# Anderson's bound from overlapping clusters, with boundary terms: 4 electrons in 5 orbitals of vinyllithium with its C2–H4 bond stretched to 2.00 Å

Vinyllithium (C₂H₃Li, SMILES [Li]C=C, with its heavy atoms numbered from the left), with its C2–H4 bond stretched from 1.09 to 2.00 Å. Bond lengths in Å: C2–C3 1.33. We keep 4 electrons in 5 atom-centred combinations of RHF/6-31G orbitals, and freeze the other 14. They are 1 = sp(C2→H4), 2 = s(H4), 3 = p(C2), 4 = p(C3), 5 = p(Li). Only the Coulomb integrals (pp|qq) and the larger exchange integrals (pq|pq) are kept, and the mean field of the others is included in h. Off-diagonal elements of h that are smaller than 40 millihartree are dropped.

H = Σ h_pq E_pq + ½ Σ (pq|rs) (E_pq E_rs − δ_qr E_ps), where E_pq = a†_p↑ a_q↑ + a†_p↓ a_q↓. It is defined by these rounded integrals, in units of 5 millihartree, with h_pq = h_qp and (pq|rs) = (qp|rs) = (rs|pq). Any others are zero.
h11 = −275, h22 = −227, h33 = −265, h44 = −231, h55 = −114, h12 = −25, h34 = −30, h35 = −11
(11|11) = 126, (11|22) = 61, (11|33) = 111, (11|44) = 63, (11|55) = 36, (22|22) = 124, (22|33) = 51, (22|44) = 38, (22|55) = 25, (33|33) = 126, (33|44) = 66, (33|55) = 38, (44|44) = 121, (44|55) = 33, (55|55) = 43
(13|13) = 8

Proved bounds are rounded outwards, and the gaps between them come from the printed numbers. Means, estimates and other approximate numbers below are rounded one at a time, so a list of them can miss its exact total in the last digit, and one that shows as zero may just be small. The bounds and gains that are used to compare choices come from unrounded coefficients, so a proof with rounded ones can differ from them. Choices that are combined are tuned again together, so their gains do not simply add.

The aim is to bound the lowest energy E of 4 electrons from below. If H is a sum of terms H_c on small clusters, and each has the lowest level e_c, then every H_c − e_c is a sum of squares, and E ≥ Σ e_c. Let z1 = E_11 − 1 be the excess of electrons in orbital 1, S1 its spin, T12 = E_12 + E_21 a hop and P12 = (E_12² + E_21²)/2 a pair hop, and so on.

## A trial state

For an upper bound use a Gutzwiller state ψ. Start from the determinant with these molecular orbitals, given as unnormalized combinations of orbitals 1 to 5:
two electrons in each of (3, 4, 0, 0, 0) and (0, 0, 13, 20, 3)
Expand it in occupations of the original orbitals, and multiply each term by g_p for every doubly occupied p, with g = (0.55, 0.55, 0.85, 0.5, 0.75).
Summing exactly over its determinants gives ⟨z⟩ ≈ (−0.14, 0.14, −0.13, 0.08, −0.95) and E ≤ −683.52.

## Making H short-ranged

Choose a few clusters so that every hop and exchange integral lies in one, preferring those whose couplings are strong and share an orbital: A = {1, 2, 3}, B = {1, 3, 4}, C = {1, 3, 5} and D = {3, 4, 5}. We allow at most four clusters of three orbitals, and stop sooner if an extra one would add little in that respect.
In terms of the z, H has the constant −594, the linear terms 55 z1 + 10 z2 + 60 z3 + 29.5 z4 + 39.5 z5, and the repulsion ½ Σ J_pq z_p z_q, with J_pq = (pp|qq) − ½ (pq|pq) for p ≠ q and J_pp = (pp|pp). An exchange integral also contributes (pq|pq)(P_pq − 2 S_p·S_q). The repulsion reaches beyond the clusters, so split it into a part that fits inside them and a long-ranged part W(z) that is a sum of squares when the charges add up to zero. The more is kept inside, the less is lost with W. Tuned numerically for clusters that share each term equally, and rounded, the part inside is
15.3 z1² + 25.9 z2² + 11.3 z3² + 34.6 z4² + 24.1 z5² − 21.5 z1 z2 + 16.8 z1 z3 + 6.1 z1 z4 − 2.3 z1 z5 − 21.3 z2 z3 − 10.2 z3 z4 − 6.3 z3 z5 + 16.3 z4 z5
Exact elimination shows that the rest, W, is nonnegative for charges that add up to zero. So W(z − m) ≥ 0 for m = (−0.1, 0.1, −0.1, 0.1, −1), which is near ⟨z⟩ and has the same sum as z. Dropping that square leaves W(z) − W(z − m), which has at most a constant and terms that are linear in z. Since Σ z = −1, we can also take a tuned chemical potential μ = −3.6 from every linear term and put it in the constant, which matters because the number of electrons in a cluster is not fixed. Then
H ≥ −591.907 + 15.68 z1 − 15.86 z2 + 14.79 z3 + 12.07 z4 + 44.21 z5 + 15.3 z1² + 25.9 z2² + 11.3 z3² + 34.6 z4² + 24.1 z5² − 21.5 z1 z2 + 16.8 z1 z3 + 6.1 z1 z4 − 2.3 z1 z5 − 21.3 z2 z3 − 10.2 z3 z4 − 6.3 z3 z5 + 16.3 z4 z5 − 25 T12 − 16 S1·S3 + 8 P13 − 30 T34 − 11 T35

## Equal shares

Divide each term about equally among the clusters that contain it:
HA = 5.2 z1 − 15.86 z2 + 3.7 z3 + 5.1 z1² + 25.9 z2² + 2.8 z3² − 21.5 z1 z2 − 25 T12 + 5.6 z1 z3 − 5.3 S1·S3 + 2.7 P13 − 21.3 z2 z3
HB = 5.2 z1 + 3.7 z3 + 6 z4 + 5.1 z1² + 2.8 z3² + 17.3 z4² + 5.6 z1 z3 − 5.3 S1·S3 + 2.7 P13 + 6.1 z1 z4 − 5.1 z3 z4 − 15 T34
HC = 5.28 z1 + 3.7 z3 + 22.1 z5 + 5.1 z1² + 2.8 z3² + 12.1 z5² + 5.6 z1 z3 − 5.4 S1·S3 + 2.6 P13 − 2.3 z1 z5 − 3.1 z3 z5 − 5.5 T35
HD = 3.69 z3 + 6.07 z4 + 22.11 z5 + 2.9 z3² + 17.3 z4² + 12 z5² − 5.1 z3 z4 − 15 T34 − 3.2 z3 z5 − 5.5 T35 + 16.3 z4 z5

| cluster | lowest level, rounded down, with its three best numbers of electrons |
| --- | --- |
| A | −31.25 with 2 (singlet); −31.79 with 3 (doublet); −31.8 with 4 (singlet) |
| B | −20.12 with 2 (singlet); −20.14 with 3 (doublet); −9.74 with 4 (singlet) |
| C | −10.88 with 0 (singlet); −14.11 with 1 (doublet); −14.12 with 2 (singlet) |
| D | −20.27 with 1 (doublet); −33.1 with 2 (singlet); −23.12 with 3 (doublet) |

So E ≥ −591.907 − 31.8 − 20.14 − 14.12 − 33.1 = −691.067.

## Where the clusters disagree

The bound can be low because we dropped a square, or because the separate ground states of the clusters fail to fit together into one state of all the electrons. To fit, they must at least agree about the orbitals that they share. We compare seven types of operator on those orbitals: charges, squared charges, products of charges, hops, spin couplings, pair hops and hops times charges, by which we mean (z_p + z_q) T_pq. Here are the means in those ground states, for up to three operators of each type, on which they differ most.

| operator | in each cluster | in ψ |
| --- | --- | --- |
| z1 | −0.35 in A, 0.00 in B, −0.83 in C | −0.14 |
| z3 | 1.00 in A, 0.03 in B, 0.57 in C, −0.24 in D | −0.13 |
| z4 | −0.03 in B, 0.20 in D | 0.08 |
| z1² | 0.43 in A, 0.00 in B, 1.00 in C | 0.26 |
| z3² | 1.00 in A, 0.30 in B, 0.76 in C, 0.38 in D | 0.33 |
| z5² | 0.76 in C, 0.95 in D | 0.95 |
| z1 z3 | −0.36 in A, 0.00 in B, −0.75 in C | 0.02 |
| S1·S3 | 0.00 in A, 0.06 in B, 0.00 in C | 0.00 |
| P13 | −0.05 in A, 0.00 in B, −0.48 in C | 0.00 |
| z3 z4 | −0.30 in B, −0.35 in D | −0.29 |
| T34 | 1.83 in B, 1.79 in D | 1.78 |
| S3·S4 | −0.51 in B, −0.45 in D | −0.49 |
| (z3 + z4) T34 | 0.00 in B, −0.04 in D | −0.05 |
| z3 z5 | −0.58 in C, 0.21 in D | 0.09 |
| T35 | 1.23 in C, 0.37 in D | 0.42 |
| S3·S5 | −0.18 in C, −0.01 in D | −0.01 |
| P35 | 0.11 in C, 0.01 in D | 0.01 |
| (z3 + z5) T35 | 0.00 in C, −0.29 in D | −0.30 |

Adding x times an operator to one cluster and taking it from another leaves the sum unchanged. To first order it raises the bound by x times the difference of the means, so it should be added where its mean is larger. But that holds only until another level of a cluster becomes its lowest, which can be almost at once, as tuning μ tends to leave two levels nearly tied. So the means are only a guide. Even operators that aren't in H can be moved.

Here is the bound when some types of operator may be moved in the best way, with μ and the split of the repulsion tuned again each time (computed, not proved). With exactly equal shares it is about −690.94, and all the types together would give about −684.66. To find which of them matter, add them one at a time, best first. Stop at four, or once all the rest would gain less than 1 millihartree or 8% of the remaining gap to the upper bound. Besides rounding, two things can make a proof fall short of these bounds: its tuning favours small coefficients, and leaves W a safety margin.

Alone: charges, −686.05; squared charges, −688.57; products of charges, −688.96; hops, −690.44; spin couplings, −690.04; pair hops, −690.37; hops times charges, −690.44. Take the charges.

Adding next: squared charges, −685.77; products of charges, −685.94; hops, −685.98; spin couplings, −685.53; pair hops, −685.91; hops times charges, −685.98. Take the spin couplings.

Adding next: squared charges, −685.12; products of charges, −685.32; hops, −685.44; pair hops, −685.34; hops times charges, −685.46. Take the squared charges.

Adding next: products of charges, −684.99; hops, −685.04; pair hops, −684.89; hops times charges, −685.08. Take the pair hops.

## A second bound

Tuned again for that choice, and rounded, the part inside is
10.4 z1² + 37.8 z2² + 12.8 z3² + 46.6 z4² + 20.6 z5² − 15.7 z1 z2 + 4.3 z1 z3 − 3.3 z1 z4 − 17.3 z1 z5 − 23.3 z2 z3 + 2 z3 z4 − 13 z3 z5 + 18.3 z4 z5
Exact elimination shows that the new W is also nonnegative for charges that add up to zero. With the same m, and μ = −15.3,
H ≥ −586.063 + 10.51 z1 − 6.16 z2 + 17.82 z3 + 23.65 z4 + 46.54 z5 + 10.4 z1² + 37.8 z2² + 12.8 z3² + 46.6 z4² + 20.6 z5² − 15.7 z1 z2 + 4.3 z1 z3 − 3.3 z1 z4 − 17.3 z1 z5 − 23.3 z2 z3 + 2 z3 z4 − 13 z3 z5 + 18.3 z4 z5 − 25 T12 − 16 S1·S3 + 8 P13 − 30 T34 − 11 T35

Letting the charges, spin couplings, squared charges and pair hops move, and rounding, gives
HA = 25.7 z1 − 6.16 z2 + 4.6 z3 + 9.4 z1² + 37.8 z2² + 1.8 z3² − 15.7 z1 z2 − 25 T12 + 1.4 z1 z3 − 8.6 S1·S3 + 5.8 P13 − 23.3 z2 z3
HB = 0.5 z1 + 24 z3 + 15 z4 + 7.3 z3² + 15 z4² + 1.4 z1 z3 − 7.4 S1·S3 + 2.2 P13 − 3.3 z1 z4 + z3 z4 − 15 T34 + 7.9 S3·S4
HC = −15.69 z1 − 4.8 z3 + 27.8 z5 + z1² + 0.5 z3² + 10.3 z5² + 1.5 z1 z3 − 17.3 z1 z5 − 6.5 z3 z5 − 5.5 T35 − 7.6 S3·S5
HD = −5.98 z3 + 8.65 z4 + 18.74 z5 + 3.2 z3² + 31.6 z4² + 10.3 z5² + z3 z4 − 15 T34 − 7.9 S3·S4 − 6.5 z3 z5 − 5.5 T35 + 7.6 S3·S5 + 18.3 z4 z5

| cluster | lowest level, rounded down, with its three best numbers of electrons |
| --- | --- |
| A | −30.6 with 2 (singlet); −30.64 with 3 (doublet); −30.64 with 4 (singlet) |
| B | −26.02 with 2 (triplet); −26 with 3 (doublet); −25.98 with 4 (singlet) |
| C | −18.83 with 1 (doublet); −18.9 with 2 (singlet); −18.75 with 3 (doublet) |
| D | −10.98 with 1 (doublet); −23.56 with 2 (singlet); −20.59 with 3 (doublet) |

So E ≥ −586.063 − 30.64 − 26.02 − 18.9 − 23.56 = −685.183.

The lower bound is at most 1.67 below the upper bound. Evaluating each nonnegative part in ψ shows where that slack lies.

| part | slack |
| --- | --- |
| the dropped square W(z − m) | 0.06 |
| cluster A, above its lowest level | 0.88 |
| cluster B, above its lowest level | 0.27 |
| cluster C, above its lowest level | 0.44 |
| cluster D, above its lowest level | 0.02 |

## Result

So, rounding outwards, −685.19 ≤ E ≤ −683.52 is proved for this Hamiltonian. The window is 1.67 wide (about 8.3 millihartree). Diagonalizing in floating point gives E ≈ −684.38, which isn't part of the proof.